Bounds on ⟨1/r₂⟩ and ⟨1/r₁₂⟩ in the lowest Pᵉ state of charges −2, −1, +4 with masses 4, 3, ∞

Particles 1, 2 and 3 have charges −2, −1, +4 and masses 4, 3, ∞, and move in continuous space. With ħ = 1,
H = p₁²/8 + p₂²/6 − 8/r₁ − 4/r₂ + 2/r₁₂,
where r₁ and r₂ are measured from particle 3.
The Pᵉ sector has L = 1 and even parity. Enclose ⟨1/r₂⟩ and ⟨1/r₁₂⟩ in the lowest Pᵉ state of the exact problem.

Bounds and intervals are rounded outwards (lower ends down, upper ends up). Percentages come from the printed bounds.

Let E(h) be the sector's lowest level for H + hO. The exact state of H is a trial function for it, so E(h) ≤ E(0) + h⟨O⟩, and for h > 0
(E(h) − E(0))/h ≤ ⟨O⟩ ≤ (E(0) − E(−h))/h.
Both sides need lower bounds on E(±h), but only an upper bound on E(0), which Rayleigh–Ritz gives. The lower bounds are Temple's E ≥ ⟨H⟩ − σ²/(ρ − ⟨H⟩), with σ² the variance of Lehmann's optimal function. The number ρ bounds the second level of H ± hO from below. It comes from a comparison atom with a fixed centre, by Bazley's projection, which replaces 1/r₁₂ by the inverse of the matrix of r₁₂ on a few hydrogenic states. If each energy is enclosed to within δ, then for small h the interval's width is about |E″|h + 2δ/h, and the two errors balance at h = √(2δ/|E″|).

O = 1/r₂ in the Pᵉ state. The functions are
ψ = AP(Ω) exp(−16r₁ − 5.1r₂) + AP(Ω − 1) exp(−27r₁ − 27r₂),
where wⱼ = xⱼ + iyⱼ, A = w₁z₂ − z₁w₂, and each P(n) is any polynomial of degree n in r₁, r₂, r₁₂ (absent for n < 0).
h | ⟨O⟩ at Ω = 3 (30 terms, 0.1 s) | ⟨O⟩ at Ω = 4 (55 terms, 0.5 s) | ⟨O⟩ at Ω = 6 (140 terms, 5 s)
0.2 | [1.55, 1.81] | [1.58, 1.78] | [1.59, 1.78]
0.06 | [1.56, 1.80] | [1.647, 1.719] | [1.655, 1.710]
0.02 | [1.40, 1.96] | [1.648, 1.717] | [1.672, 1.692]
0.006 | [0.7, 2.6] | [1.59, 1.77] | [1.6782, 1.6866]
0.002 | [−1.1, 4.4] | [1.43, 1.94] | [1.677, 1.688]
0.0006 | [−8, 11] | [0.8, 2.6] | [1.667, 1.698]
At h = −0.006, H + hO = 0.125p₁² + (1/6)p₂² − 8/r₁ − 4.006/r₂ + 2/r₁₂. Without the repulsion its second level is 2p3p at −34.6747, and projecting on 7 states gives −32.7331, which rounds down to ρ = −32.734. The last column's entry at h = 0.006 comes from E(−0.006) ≥ −33.637348222, E(0) ≤ −33.627228624 and E(0.006) ≥ −33.617159122, and the others likewise from bounds that aren't shown. The Ritz functions themselves give ⟨O⟩ = 1.6890, 1.6831 and 1.6824, uncertified. Second differences of Ritz values give |E″| ≈ 0.91, so the balance predicts h ≈ 0.11 at Ω = 3 (δ = 0.0054), h ≈ 0.033 at Ω = 4 (δ = 4.9e-4) and h ≈ 0.0044 at Ω = 6 (δ = 8.7e-6).

O = 1/r₁₂ in the Pᵉ state.
h | ⟨O⟩ at Ω = 3 (30 terms, 0.2 s) | ⟨O⟩ at Ω = 4 (55 terms, 0.5 s) | ⟨O⟩ at Ω = 6 (140 terms, 6 s)
0.2 | [1.48, 1.69] | [1.52, 1.67] | [1.52, 1.67]
0.06 | [1.47, 1.71] | [1.567, 1.625] | [1.575, 1.618]
0.02 | [1.31, 1.87] | [1.564, 1.628] | [1.589, 1.604]
0.006 | [0.6, 2.5] | [1.51, 1.69] | [1.5929, 1.6000]
0.002 | [−1.2, 4.3] | [1.34, 1.85] | [1.591, 1.602]
0.0006 | [−8, 11] | [0.7, 2.5] | [1.581, 1.612]
At h = −0.006, H + hO = 0.125p₁² + (1/6)p₂² − 8/r₁ − 4/r₂ + 1.994/r₁₂. Without the repulsion its second level is 2p3p at −34.6667, and projecting on 7 states gives −32.7329, which rounds down to ρ = −32.733. The last column's entry at h = 0.006 comes from E(−0.006) ≥ −33.6368284, E(0) ≤ −33.6272286 and E(0.006) ≥ −33.6176711, and the others likewise from bounds that aren't shown. The Ritz functions themselves give ⟨O⟩ = 1.6027, 1.5971 and 1.5965, uncertified. Second differences of Ritz values give |E″| ≈ 0.69, so the balance predicts h ≈ 0.13 at Ω = 3 (δ = 0.0054), h ≈ 0.038 at Ω = 4 (δ = 4.9e-4) and h ≈ 0.0050 at Ω = 6 (δ = 8.7e-6).

What follows, from the best two ends in each table.
1.6782 ≤ ⟨1/r₂⟩ ≤ 1.6866, a width of 0.50% of its midpoint. By Jensen's inequality ⟨r₂⟩ ≥ 0.592.
1.5929 ≤ ⟨1/r₁₂⟩ ≤ 1.6000, a width of 0.44% of its midpoint. By Jensen's inequality ⟨r₁₂⟩ ≥ 0.625.